The kinetic energy of H₃CNa from density matrices under an energy cap

H₃CNa has C–Na in that order along the threefold axis z, and one H in the yz plane. It has C–H = 1.10 Å, C–Na = 2.32 Å and ∠HCNa = 111°. Ĥ is the Coulomb Hamiltonian of 8 electrons (12 more are frozen) in 8 orbitals: 5a₁² 2e⁴ 6a₁² of Hartree–Fock (RHF) in cc-pVDZ, and the span of their 4 most occupied MP2 natural virtuals. Its rounded integrals define a finite-basis problem, not the continuum one. Energies are in mEh, with totals counted from E(RHF) = −201.417 Eh. The Fock levels are 5a₁ −811 (53% on C), 2e −447 (53% on C), 6a₁ −247 (77% on C), 7a₁ 409, 3e 666 (52% on H) and 8a₁ 704 (50% on H). Percentages are uncertified weights of orbitals on sets of like atoms and, below, of vectors in excitations i → a of the RHF determinant (only the largest are listed).

ψ is the lowest of 924 ¹A′ states (in Cs), and A is the kinetic energy, ½Σp² over the 8 active electrons (in Eh). Operators are projected on these states. Enclose ⟨A⟩ in ψ by semidefinite programs over the 616 elements of the one- and two-electron density matrices, given the electron number N, the spin S and an upper bound U on the energy. Bounds are rounded outwards. Widths are taken from the printed bounds; other table entries, intermediate steps and diagnostics use unrounded values.

The one-electron matrix of A has the rounded eigenvalues 0.5, 0.62, 0.65 (×2), 2.07, 2.31 (×2), 2.91. Filling the unrounded ones from either end with 4 pairs gives A₋ = 4.8 ≤ A ≤ A₊ = 19.3. Shell by shell, RHF gives 2×1.188 (5a₁) + 4×0.885 (2e) + 2×0.931 (6a₁) ≈ 7.78. Every state has ⟨O†O⟩ ≥ 0 for O ~ aa (D), a†a† (Q) and a†a (G), and ⟨O†O + OO†⟩ ≥ 0 for aaa (T1). For O ~ a†a that keep its spin and spatial symmetry, the eigenstate ψ also obeys 16 Brillouin equations ⟨[Ĥ, O]⟩ = 0 (B) and, being the lowest, stability, ⟨[O†, [Ĥ, O]]⟩ ≥ 0 (St). So ⟨A⟩ lies between the extremes of A over all density matrices that pass these tests and have ⟨Ĥ⟩ ≤ U; no gap is needed. With U = −86.51, from full CI, verified dual solutions give these intervals, whose widths are in units of 0.114, the distance from RHF's 7.777 to the uncertified true 7.891:
conditions | largest block | seconds | energy ≥ | ⟨A⟩ | width
D and occupations ≤ 2 | 24 | 0.89 | −2141 | [5.0, 14.4] | 82
DQ | 24 | 1.3 | −544 | [6.5, 12.3] | 51
DQG | 40 | 3.2 | −102 | [7.51, 8.35] | 7.4
DQG + B | 40 | 2.8 | −102 | [7.83, 8.07] | 2.1
DQG + T1 | 94 | 13 | −90.4 | [7.69, 8.12] | 3.8
DQG + T1 + B | 94 | 11 | −90.4 | [7.85, 7.97] | 1.1

B removes 71% of the DQG width. It cannot raise the energy bound, since the relaxed set is closed under orbital rotations. T1 takes the distance from that bound to U from 15.49 to 3.89, for which a square-root law predicts a width of 0.84×√(3.89/15.49) ≈ 0.42; it is 0.43. Keeping occupations between 0 and 2, DQG + B gives [7.82, 8.08] without D, [7.82, 8.11] without Q and [7.7, 12.3] without G.

On states of this N and S, with the squares O†O sorted by O's spin, the DQG certificates read, with rounded multipliers, A − 7.51 ⪰ 0.0130(U − Ĥ) + squares, whose mean in ψ includes 82% from singlet G and 11% from triplet G; and 8.35 − A ⪰ 0.0141(U − Ĥ) + squares, whose mean in ψ includes 70% from singlet G, 14% from triplet G and 8.1% from singlet Q. DQG's extreme one-electron density matrices (uncertified) differ most in:
element | of A | at the minimum | in ψ | at the maximum
6a₁–7a₁ | 0.69 | −0.103 | −0.010 | 0.081
5a₁–8a₁ | 0.94 | −0.070 | −0.001 | 0.092
2e–3e | 0.58 | −0.033 | 0.011 | 0.043
5a₁–7a₁ | 0.31 | −0.034 | −0.010 | 0.029
The minimum has |⟨[Ĥ, O]⟩| = 270 for the rotation of 5a₁ into 8a₁, and a violated doublet T1 condition, led by a(6a₁) a(6a₁) a(8a₁). The maximum has |⟨[Ĥ, O]⟩| = 270 for the rotation of 5a₁ into 8a₁, and a violated doublet T1 condition, led by a(2e) a(2e) a(3e).

Looser caps give these intervals, beside the extremes over genuine states under the same cap:
cap U | all ¹A′ states (uncertified) | DQG | DQG + B | DQG + B + St
none | – | [4.8, 19.3] | [7.7, 19.0] | [7.7, 13.3]
0 (RHF) | [7.0, 8.9] | [6.9, 9.1] | [7.76, 8.40] | [7.76, 8.40]
−82.0 (CISD) | [7.67, 8.12] | [7.46, 8.41] | [7.82, 8.09] | [7.82, 8.09]
−86.51 (full CI) | [7.881, 7.900] | [7.51, 8.35] | [7.83, 8.07] | [7.83, 8.07]

Under the RHF and CISD caps, DQG + B gives a narrower interval than perfect knowledge of which density matrices belong to states would. With no cap, B and St leave 39% of DQG's interval, and B alone 78%. The RHF value, 7.777, is first excluded by DQG + B, and DQG + T1 + B proves that correlation in this space raises ⟨A⟩ by 0.07 to 0.20 Eh.